Casimir bounds for a Heisenberg magnet in a field on the infinite diamond-decorated square lattice

Site i has spin sᵢ and spin vector Sᵢ (ħ = 1), for which its name also stands. Letters name the sites of a cell, subscripts give the cell's coordinates, and H is the sum of h over all translations. Enclose the ground-state energy per cell, e₀, for
  (a) h = a₀₀·b₀₀ + a₀₀·c₀₀ + a₁₀·b₀₀ + a₁₀·c₀₀ + a₀₀·d₀₀ + a₀₀·f₀₀ + a₀₁·d₀₀ + a₀₁·f₀₀ + 4b₀₀·c₀₀ + 4d₀₀·f₀₀ − 4(a₀₀ᶻ + b₀₀ᶻ + c₀₀ᶻ + d₀₀ᶻ + f₀₀ᶻ), with all spins 1/2
  (b) h = a₀₀·b₀₀ + a₀₀·c₀₀ + a₁₀·b₀₀ + a₁₀·c₀₀ + a₀₀·d₀₀ + a₀₀·f₀₀ + a₀₁·d₀₀ + a₀₁·f₀₀ + b₀₀·c₀₀ + d₀₀·f₀₀ − 9(a₀₀ᶻ + b₀₀ᶻ + c₀₀ᶻ + d₀₀ᶻ + f₀₀ᶻ), with spin 3/2 on site a; 1 on sites b, c, d and f

Bounds are rounded outwards (lower ones down, upper ones up). Percentages come from the rounded numbers as printed.

(a) Giving each term its own lowest eigenvalue, e₀ ≥ −22. Larger blocks can do better, and the addition of angular momenta solves some of them. Translates of a term count as the same term.

If the spins of two groups of sites add up to p ≥ q, the scalar product of their spin vectors is at least −q(p + 1). Two groups of sites whose spins add up to p and q have, at total spin S, a scalar product of at least [S(S+1) − p(p+1) − q(q+1)]/2. When a block's field μ equals one of its allowed values of S, S(S+1)/2 − μS is least there. Allowing single bonds to take shares of the field, write h as the sum of the left sides in
  a₀₁·d₀₀ − (d₀₀ + a₀₁)ᶻ ≥ (2 − 2·(3/4))/2 − 1 = −3/4
  a₀₁·f₀₀ − (f₀₀ + a₀₁)ᶻ ≥ −3/4
  a₁₀·b₀₀ ≥ −(1/2)·(3/2) = −3/4
  a₁₀·c₀₀ ≥ −3/4
  a₀₀·b₀₀ ≥ −3/4
  a₀₀·c₀₀ ≥ −3/4
  a₀₀·d₀₀ − (a₀₀ + d₀₀)ᶻ ≥ −3/4
  a₀₀·f₀₀ − (a₀₀ + f₀₀)ᶻ ≥ −3/4
  4[b₀₀·c₀₀ − (b₀₀ + c₀₀)ᶻ] ≥ 4[(2 − 2·(3/4))/2 − 1] = −3
  2d₀₀·f₀₀ ≥ −2·(1/2)·(3/2) = −3/2
  2[d₀₀·f₀₀ − (d₀₀ + f₀₀)ᶻ] ≥ 2[(2 − 2·(3/4))/2 − 1] = −3/2
The shared terms add up: −1 − 1 − 1 − 1 = −4 for a₀₀ᶻ; −1 − 1 − 2 = −4 for d₀₀ᶻ, f₀₀ᶻ; 2 + 2 = 4 for d₀₀·f₀₀. So e₀ ≥ −12.

Allowing stars (a site with some of its neighbours), write h as the sum of the left sides in
  (7/2)[b₀₀·c₀₀ − (b₀₀ + c₀₀)ᶻ] ≥ (7/2)[(2 − 2·(3/4))/2 − 1] = −21/8
  (7/2)[d₀₀·f₀₀ − (d₀₀ + f₀₀)ᶻ] ≥ −21/8
  (5/12)a₁₁·(d₁₀ + f₁₀ + b₀₁ + c₀₁ + b₁₁ + c₁₁ + d₁₁ + f₁₁) ≥ −(5/12)·(1/2)·5 = −25/24
  (1/3)[b₀₀·(a₀₀ + a₁₀) − (3/2)(a₀₀ + b₀₀ + a₁₀)ᶻ] ≥ (1/3)[(15/4 − 3/4 − 2)/2 − 9/4] = −7/12
  (1/4)b₀₀·(a₀₀ + c₀₀ + a₁₀) ≥ −(1/4)·(1/2)·(5/2) = −5/16
  (1/3)[c₀₀·(a₀₀ + a₁₀) − (3/2)(a₀₀ + c₀₀ + a₁₀)ᶻ] ≥ −7/12
  (1/4)c₀₀·(a₀₀ + b₀₀ + a₁₀) ≥ −5/16
  (1/3)[d₀₀·(a₀₀ + a₀₁) − (3/2)(a₀₀ + d₀₀ + a₀₁)ᶻ] ≥ −7/12
  (1/4)d₀₀·(a₀₀ + f₀₀ + a₀₁) ≥ −5/16
  (1/3)[f₀₀·(a₀₀ + a₀₁) − (3/2)(a₀₀ + f₀₀ + a₀₁)ᶻ] ≥ −7/12
  (1/4)f₀₀·(a₀₀ + d₀₀ + a₀₁) ≥ −5/16
Here 7/2 + 1/4 + 1/4 = 4 for b₀₀·c₀₀, d₀₀·f₀₀; −7/2 − (1/3)·(3/2) = −4 for b₀₀ᶻ, c₀₀ᶻ, d₀₀ᶻ, f₀₀ᶻ; 5/12 + 1/3 + 1/4 = 1 for a₀₁·d₀₀, a₀₁·f₀₀, a₁₀·b₀₀, a₁₀·c₀₀, a₀₀·b₀₀, a₀₀·c₀₀, a₀₀·d₀₀, a₀₀·f₀₀; −(1/3)·3 − (1/3)·3 − (1/3)·3 − (1/3)·3 = −4 for a₀₀ᶻ. So e₀ ≥ −79/8 = −9.875.

Over all pairs of a group with total spin S, Σ Sᵢ·Sⱼ = [S(S+1) − Σ sᵢ(sᵢ+1)]/2. Allowing fully connected groups, write h as the sum of the left sides in
  2[b₀₀·c₀₀ − (b₀₀ + c₀₀)ᶻ] ≥ −3/2
  2[d₀₀·f₀₀ − (d₀₀ + f₀₀)ᶻ] ≥ −3/2
  a₀₀·b₀₀ + a₀₀·c₀₀ + b₀₀·c₀₀ − (3/2)(a₀₀ + b₀₀ + c₀₀)ᶻ ≥ (15/4 − 3·(3/4))/2 − 9/4 = −3/2
  a₀₀·d₀₀ + a₀₀·f₀₀ + d₀₀·f₀₀ − (3/2)(a₀₀ + d₀₀ + f₀₀)ᶻ ≥ −3/2
  (2/3)[b₀₀·c₀₀ + b₀₀·a₁₀ + c₀₀·a₁₀] ≥ (2/3)(3/4 − 3·(3/4))/2 = −1/2
  (1/3)[b₀₀·c₀₀ + b₀₀·a₁₀ + c₀₀·a₁₀ − (3/2)(b₀₀ + c₀₀ + a₁₀)ᶻ] ≥ (1/3)[(15/4 − 3·(3/4))/2 − 9/4] = −1/2
  (2/3)[d₀₀·f₀₀ + d₀₀·a₀₁ + f₀₀·a₀₁] ≥ −1/2
  (1/3)[d₀₀·f₀₀ + d₀₀·a₀₁ + f₀₀·a₀₁ − (3/2)(d₀₀ + f₀₀ + a₀₁)ᶻ] ≥ −1/2
Here 2 + 1 + 2/3 + 1/3 = 4 for b₀₀·c₀₀, d₀₀·f₀₀; −2 − 1·(3/2) − (1/3)·(3/2) = −4 for b₀₀ᶻ, c₀₀ᶻ, d₀₀ᶻ, f₀₀ᶻ; −1·(3/2) − 1·(3/2) − (1/3)·(3/2) − (1/3)·(3/2) = −4 for a₀₀ᶻ; 2/3 + 1/3 = 1 for a₁₀·b₀₀, a₁₀·c₀₀, a₀₁·d₀₀, a₀₁·f₀₀. So e₀ ≥ −8.

For an upper bound, take the state, repeated in every cell, with
  the singlets b₀₀·c₀₀ = d₀₀·f₀₀ = −3/4
  a₀₀ᶻ = 1/2
A bond between separate factors of the state gives ⟨Sᵢᶻ⟩⟨Sⱼᶻ⟩. This gives ⟨h⟩ = 4·(−3/4) + 4·(−3/4) − 4·(1/2) = −8. The bounds meet, so e₀ = −8.

(b) Term by term, e₀ ≥ −147/2.

Allowing single bonds to take shares of the field, write h as the sum of the left sides in
  (11/4)(−b₀₀·c₀₀) ≥ −11/4
  2(−d₀₀·f₀₀) ≥ −2
  a₀₁·d₀₀ − (3/2)(d₀₀ + a₀₁)ᶻ ≥ (15/4 − 15/4 − 2)/2 − 9/4 = −13/4
  a₀₁·f₀₀ − (3/2)(f₀₀ + a₀₁)ᶻ ≥ −13/4
  a₁₀·b₀₀ ≥ −1·(5/2) = −5/2
  a₁₀·c₀₀ − (3/2)(c₀₀ + a₁₀)ᶻ ≥ −13/4
  a₀₀·b₀₀ − (3/2)(a₀₀ + b₀₀)ᶻ ≥ −13/4
  a₀₀·c₀₀ ≥ −5/2
  a₀₀·d₀₀ − (3/2)(a₀₀ + d₀₀)ᶻ ≥ −13/4
  a₀₀·f₀₀ − (3/2)(a₀₀ + f₀₀)ᶻ ≥ −13/4
  (15/4)[b₀₀·c₀₀ − 2(b₀₀ + c₀₀)ᶻ] ≥ (15/4)[(6 − 2·2)/2 − 4] = −45/4
  3[d₀₀·f₀₀ − 2(d₀₀ + f₀₀)ᶻ] ≥ 3[(6 − 2·2)/2 − 4] = −9
Here −11/4 + 15/4 = 1 for b₀₀·c₀₀; −2 + 3 = 1 for d₀₀·f₀₀; −1·(3/2) − 1·(3/2) − 1·(3/2) − 1·(3/2) − 1·(3/2) − 1·(3/2) = −9 for a₀₀ᶻ; −1·(3/2) − 1·(3/2) − 3·2 = −9 for d₀₀ᶻ, f₀₀ᶻ; −1·(3/2) − (15/4)·2 = −9 for c₀₀ᶻ, b₀₀ᶻ. So e₀ ≥ −99/2 = −49.5.

Allowing stars, write h as the sum of the left sides in
  b₀₀·c₀₀ − 2(b₀₀ + c₀₀)ᶻ ≥ (6 − 2·2)/2 − 4 = −3
  d₀₀·f₀₀ − 2(d₀₀ + f₀₀)ᶻ ≥ −3
  (5/14)[a₁₁·(d₁₀ + b₀₁ + c₀₁) − (7/2)(d₁₀ + b₀₁ + c₀₁ + a₁₁)ᶻ] ≥ (5/14)[(63/4 − 15/4 − 12)/2 − 49/4] = −35/8
  (5/28)[a₁₁·(d₁₀ + b₀₁ + b₁₁) − (7/2)(d₁₀ + b₀₁ + a₁₁ + b₁₁)ᶻ] ≥ (5/28)[(63/4 − 15/4 − 12)/2 − 49/4] = −35/16
  (1/4)[a₀₁·(d₀₀ + c₀₁ + d₀₁) − (7/2)(d₀₀ + a₀₁ + c₀₁ + d₀₁)ᶻ] ≥ (1/4)[(63/4 − 15/4 − 12)/2 − 49/4] = −49/16
  (1/14)[a₁₁·(f₁₀ + b₀₁ + b₁₁) − (7/2)(f₁₀ + b₀₁ + a₁₁ + b₁₁)ᶻ] ≥ (1/14)[(63/4 − 15/4 − 12)/2 − 49/4] = −7/8
  (9/14)[a₁₁·(f₁₀ + c₀₁ + d₁₁) − (7/2)(f₁₀ + c₀₁ + a₁₁ + d₁₁)ᶻ] ≥ (9/14)[(63/4 − 15/4 − 12)/2 − 49/4] = −63/8
  (3/28)[a₁₀·(b₀₀ + d₁₀ + f₁₀) − (7/2)(b₀₀ + a₁₀ + d₁₀ + f₁₀)ᶻ] ≥ (3/28)[(63/4 − 15/4 − 12)/2 − 49/4] = −21/16
  (19/28)[a₀₀·(b₀₀ + c₀₀ + f₀₀) − (7/2)(a₀₀ + b₀₀ + c₀₀ + f₀₀)ᶻ] ≥ (19/28)[(63/4 − 15/4 − 12)/2 − 49/4] = −133/16
  (3/14)[a₁₁·(d₁₀ + f₁₀ + b₀₁ + f₁₁) − (7/2)(d₁₀ + f₁₀ + b₀₁ + a₁₁ + f₁₁)ᶻ] ≥ (3/14)[(63/4 − 15/4 − 20)/2 − 49/4] = −195/56
  (1/14)[a₁₁·(f₁₀ + b₀₁ + b₁₁ + c₁₁) − (7/2)(f₁₀ + b₀₁ + a₁₁ + b₁₁ + c₁₁)ᶻ] ≥ (1/14)[(63/4 − 15/4 − 20)/2 − 49/4] = −65/56
Here −1·2 − (5/14)·(7/2) − (5/28)·7 − (1/14)·7 − (3/28)·(7/2) − (19/28)·(7/2) − (3/14)·(7/2) − (1/14)·7 = −9 for b₀₀ᶻ; −1·2 − (5/14)·(7/2) − (1/4)·(7/2) − (9/14)·(7/2) − (19/28)·(7/2) − (1/14)·(7/2) = −9 for c₀₀ᶻ; −1·2 − (5/14)·(7/2) − (5/28)·(7/2) − (1/4)·7 − (9/14)·(7/2) − (3/28)·(7/2) − (3/14)·(7/2) = −9 for d₀₀ᶻ; −1·2 − (1/14)·(7/2) − (9/14)·(7/2) − (3/28)·(7/2) − (19/28)·(7/2) − (3/14)·7 − (1/14)·(7/2) = −9 for f₀₀ᶻ; 5/14 + 5/28 + 1/4 + 3/14 = 1 for a₀₁·d₀₀; 5/14 + 5/28 + 1/14 + 3/28 + 3/14 + 1/14 = 1 for a₁₀·b₀₀; 5/14 + 9/14 = 1 for a₁₀·c₀₀; −(5/14)·(7/2) − (5/28)·(7/2) − (1/4)·(7/2) − (1/14)·(7/2) − (9/14)·(7/2) − (3/28)·(7/2) − (19/28)·(7/2) − (3/14)·(7/2) − (1/14)·(7/2) = −9 for a₀₀ᶻ; 5/28 + 1/14 + 19/28 + 1/14 = 1 for a₀₀·b₀₀; 1/4 + 19/28 + 1/14 = 1 for a₀₀·c₀₀; 1/4 + 9/14 + 3/28 = 1 for a₀₀·d₀₀; 1/14 + 9/14 + 3/14 + 1/14 = 1 for a₀₁·f₀₀; 3/28 + 19/28 + 3/14 = 1 for a₀₀·f₀₀. So e₀ ≥ −541/14 ≥ −38.6429.

Allowing fully connected groups, write h as the sum of the left sides in
  (1/2)[b₀₀·c₀₀ − 2(b₀₀ + c₀₀)ᶻ] ≥ (1/2)[(6 − 2·2)/2 − 4] = −3/2
  (1/2)[d₀₀·f₀₀ − 2(d₀₀ + f₀₀)ᶻ] ≥ −3/2
  (1/9)[a₁₁·(d₁₀ + f₁₀ + c₀₁ + c₁₁) − (9/2)(d₁₀ + f₁₀ + c₀₁ + a₁₁ + c₁₁)ᶻ] ≥ (1/9)[(99/4 − 15/4 − 20)/2 − 81/4] = −79/36
  (13/18)[a₀₁·(d₀₀ + f₀₀ + b₀₁ + c₀₁) − (9/2)(d₀₀ + f₀₀ + a₀₁ + b₀₁ + c₀₁)ᶻ] ≥ (13/18)[(99/4 − 15/4 − 20)/2 − 81/4] = −1027/72
  (1/6)[a₁₁·(d₁₀ + b₀₁ + d₁₁ + f₁₁) − (9/2)(d₁₀ + b₀₁ + a₁₁ + d₁₁ + f₁₁)ᶻ] ≥ (1/6)[(99/4 − 15/4 − 20)/2 − 81/4] = −79/24
  (1/18)[a₁₁·(f₁₀ + b₀₁ + c₀₁ + f₁₁) − (9/2)(f₁₀ + b₀₁ + c₀₁ + a₁₁ + f₁₁)ᶻ] ≥ (1/18)[(99/4 − 15/4 − 20)/2 − 81/4] = −79/72
  (1/18)[a₁₁·(f₁₀ + b₀₁ + c₁₁ + f₁₁) − (9/2)(f₁₀ + b₀₁ + a₁₁ + c₁₁ + f₁₁)ᶻ] ≥ −79/72
  (1/9)[a₁₀·(c₀₀ + b₁₀ + c₁₀ + d₁₀) − (9/2)(c₀₀ + a₁₀ + b₁₀ + c₁₀ + d₁₀)ᶻ] ≥ −79/36
  (1/18)[a₁₁·(f₁₀ + b₀₁ + c₀₁ + d₁₁ + f₁₁) − (9/2)(f₁₀ + b₀₁ + c₀₁ + a₁₁ + d₁₁ + f₁₁)ᶻ] ≥ (1/18)[(99/4 − 15/4 − 30)/2 − 81/4] = −11/8
  (1/6)[a₁₀·(b₀₀ + c₀₀ + b₁₀ + d₁₀ + f₁₀) − (9/2)(b₀₀ + c₀₀ + a₁₀ + b₁₀ + d₁₀ + f₁₀)ᶻ] ≥ (1/6)[(99/4 − 15/4 − 30)/2 − 81/4] = −33/8
  (1/2)[a₀₀·d₀₀ + a₀₀·f₀₀ + d₀₀·f₀₀ − (5/2)(a₀₀ + d₀₀ + f₀₀)ᶻ] ≥ (1/2)[(35/4 − 15/4 − 2·2)/2 − 25/4] = −23/8
  (1/2)[b₀₀·c₀₀ + b₀₀·a₁₀ + c₀₀·a₁₀ − (5/2)(b₀₀ + c₀₀ + a₁₀)ᶻ] ≥ (1/2)[(35/4 − 2·2 − 15/4)/2 − 25/4] = −23/8
Here 1/2 + 1/2 = 1 for b₀₀·c₀₀, d₀₀·f₀₀; −(1/2)·2 − (13/18)·(9/2) − (1/6)·(9/2) − (1/18)·(9/2) − (1/18)·(9/2) − (1/9)·(9/2) − (1/18)·(9/2) − (1/6)·9 − (1/2)·(5/2) = −9 for b₀₀ᶻ; −(1/2)·2 − (1/9)·9 − (13/18)·(9/2) − (1/18)·(9/2) − (1/18)·(9/2) − (1/9)·9 − (1/18)·(9/2) − (1/6)·(9/2) − (1/2)·(5/2) = −9 for c₀₀ᶻ; −(1/2)·2 − (1/9)·(9/2) − (13/18)·(9/2) − (1/6)·9 − (1/9)·(9/2) − (1/18)·(9/2) − (1/6)·(9/2) − (1/2)·(5/2) = −9 for d₀₀ᶻ; −(1/2)·2 − (1/9)·(9/2) − (13/18)·(9/2) − (1/6)·(9/2) − (1/18)·9 − (1/18)·9 − (1/18)·9 − (1/6)·(9/2) − (1/2)·(5/2) = −9 for f₀₀ᶻ; 1/9 + 13/18 + 1/6 = 1 for a₀₁·d₀₀; 1/9 + 13/18 + 1/18 + 1/18 + 1/18 = 1 for a₀₁·f₀₀; 1/9 + 1/18 + 1/9 + 1/18 + 1/6 + 1/2 = 1 for a₁₀·c₀₀; 1/9 + 13/18 + 1/18 + 1/9 = 1 for a₀₀·c₀₀; −(1/9)·(9/2) − (13/18)·(9/2) − (1/6)·(9/2) − (1/18)·(9/2) − (1/18)·(9/2) − (1/9)·(9/2) − (1/18)·(9/2) − (1/6)·(9/2) − (1/2)·(5/2) − (1/2)·(5/2) = −9 for a₀₀ᶻ; 13/18 + 1/9 + 1/6 = 1 for a₀₀·b₀₀; 1/6 + 1/18 + 1/18 + 1/18 + 1/6 + 1/2 = 1 for a₁₀·b₀₀, a₀₀·f₀₀; 1/6 + 1/9 + 1/18 + 1/6 + 1/2 = 1 for a₀₀·d₀₀. So e₀ ≥ −691/18 ≥ −38.3889. Allowing bipartite blocks (two groups with every bond between them) gains nothing.

For an upper bound, take coherent spins in a plane that contains the field, with sites a to f at 60°, 330°, 330°, 330°, 330° from the field in every cell. Each bond gives its coupling times sᵢsⱼ times a cosine, and each site its field term with sᵢ times a cosine. Leaving out any zeros, ⟨h⟩ = 1 + 1 − (27/2)·(1/2) − 9·(√3/2) − 9·(√3/2) − 9·(√3/2) − 9·(√3/2) = −19/4 − 18√3 ≤ −35.9269.

Hence −38.3889 ≤ e₀ ≤ −35.9269, a gap of 6.9% of the trial energy's depth below the spectrum's mean (at 0).